Is there a gap in a qutrit chain with the move 11 ↔ 20?

Each site of an infinite chain has the states |0⟩, |1⟩, |2⟩, and H = Σhᵢ, where hᵢ acts on 2 consecutive sites as P₁ + P₂, with orthogonal projectors on
P₁: |11⟩ − 3|20⟩
P₂: the span of |01⟩, |22⟩
Bound Δ, the infimum of the positive spectrum over all finite defects and domain walls between zero-energy states.

All bounds are rounded outwards (lower ones down, upper ones up). The percentage width comes from the printed bounds, as does the percentage after “at least”, which is rounded down.

The moves conserve the count N(1) + 2N(2). Up to period 3, the repeating patterns on which no term acts are 0, 12 and 021.

Upper bounds. H maps a finite defect in such patterns only to other shapes and positions of it, and any positive level among these is at least Δ. A search of thousands of defects for low levels gave these examples:
- …000 102 000… and …000 1011 000… form a closed class, which stays in place. On it 10H = [[19,−3], [−3,21]]. Here the lowest level is (20 − √10)/10 ≤ 1.684.
- …000 2 000… and …000 11 000… form a closed class, which stays in place. On it 10H = [[9,−3], [−3,11]]. Here the lowest level is (10 − √10)/10 ≤ 0.6838.
- …000 22 000… and …000 211 000… form a closed class, which stays in place. On it 10H = [[19,−3], [−3,1]]. Here the lowest level is (10 − 3√10)/10 ≤ 0.0513168.

On 3 sites, h₁+h₂ splits the strings on which it acts into connected classes:
001 (and 6 more with this spectrum): 1
011 020: [[11,−3], [−3,9]]/10, characteristic polynomial 10x² − 20x + 9, eigenvalues (10 − √10)/10, (10 + √10)/10
110 200 (and 1 more with this spectrum): [[1,−3], [−3,9]]/10, eigenvalues 0, 1
111 120 201: [[2,−3,−3], [−3,9,0], [−3,0,19]]/10, characteristic polynomial (x − 1)(100x² − 200x + 9), eigenvalues (10 − √91)/10, 1, (10 + √91)/10
211 220: [[1,−3], [−3,19]]/10, characteristic polynomial 10x² − 20x + 1, eigenvalues (10 − 3√10)/10, (10 + 3√10)/10
222: 2

Lower bounds. Let εₘ be the least nonzero level of m consecutive terms with open ends. Terms more than 1 apart commute, so their products are ≥ 0, and ‖h‖ ≤ 1. Squaring the block and adding its translates, as Knabe did, then gives Δ ≥ (mεₘ − 1)/(m − 1), which no length below makes positive. More flexibly, a semidefinite program makes Σᵢⱼhᵢhⱼ/(m − |i − j|) − γΣhᵢ/m + Y⊗1 − 1⊗Y ≥ 0 on the block, where Y acts on the excited states of m − 1 terms, within each class of strings that they connect. Over all translates Y cancels and only distant products are missing, so H² ≥ γH and Δ ≥ γ.
m | largest matrix | εₘ ≥ | in the class of | unknowns in Y | γ | seconds
2 | 3 | 0.0460 | 111 | 3 | fails (≈ −0.39) | 0.01
3 | 5 | 0.0460 | 1110 | 22 | 0.0513166 | 0.08
4 | 8 | 0.0460 | 11100 | – | not run | 0.02
5 | 13 | 0.0460 | 111000 | – | not run | 0.07
6 | 21 | 0.0460 | 1110000 | – | not run | 0.2
7 | 34 | 0.0460 | 11100000 | – | not run | 0.4

What mattered at m = 3. Each version of that inequality is limited by a worst block state (uncertified), whose products at distance 0, 1, … add up to about the best γ, in units of its energy. With Y = 0 it has 50, 50, ≈0% of its energy on successive terms (averaged over degenerate states), whereas Y forces equal shares.
version | % of its energy in the leading parts of h | products by distance | γ
Y = 0 | P₁: 51, P₂: 49 | 1.000, −1.431, ≈0 | none
no products beyond distance 1 | P₁: 50, P₂: 50 | 1.000, −1.345 | none
full | P₁: 50, P₂: 50 | 1.0000, −0.9487, ≈0 | 0.0513166

So 0.0513166 ≤ Δ ≤ 0.0513168, a width of under 0.001% of the upper bound. The level ε₇ ≤ 0.0461, with 50, 50, ≈0, ≈0, ≈0, ≈0, ≈0% of its energy on successive terms (averaged over its degenerate states), lies at least 10% below Δ: the ends put it inside the bulk gap.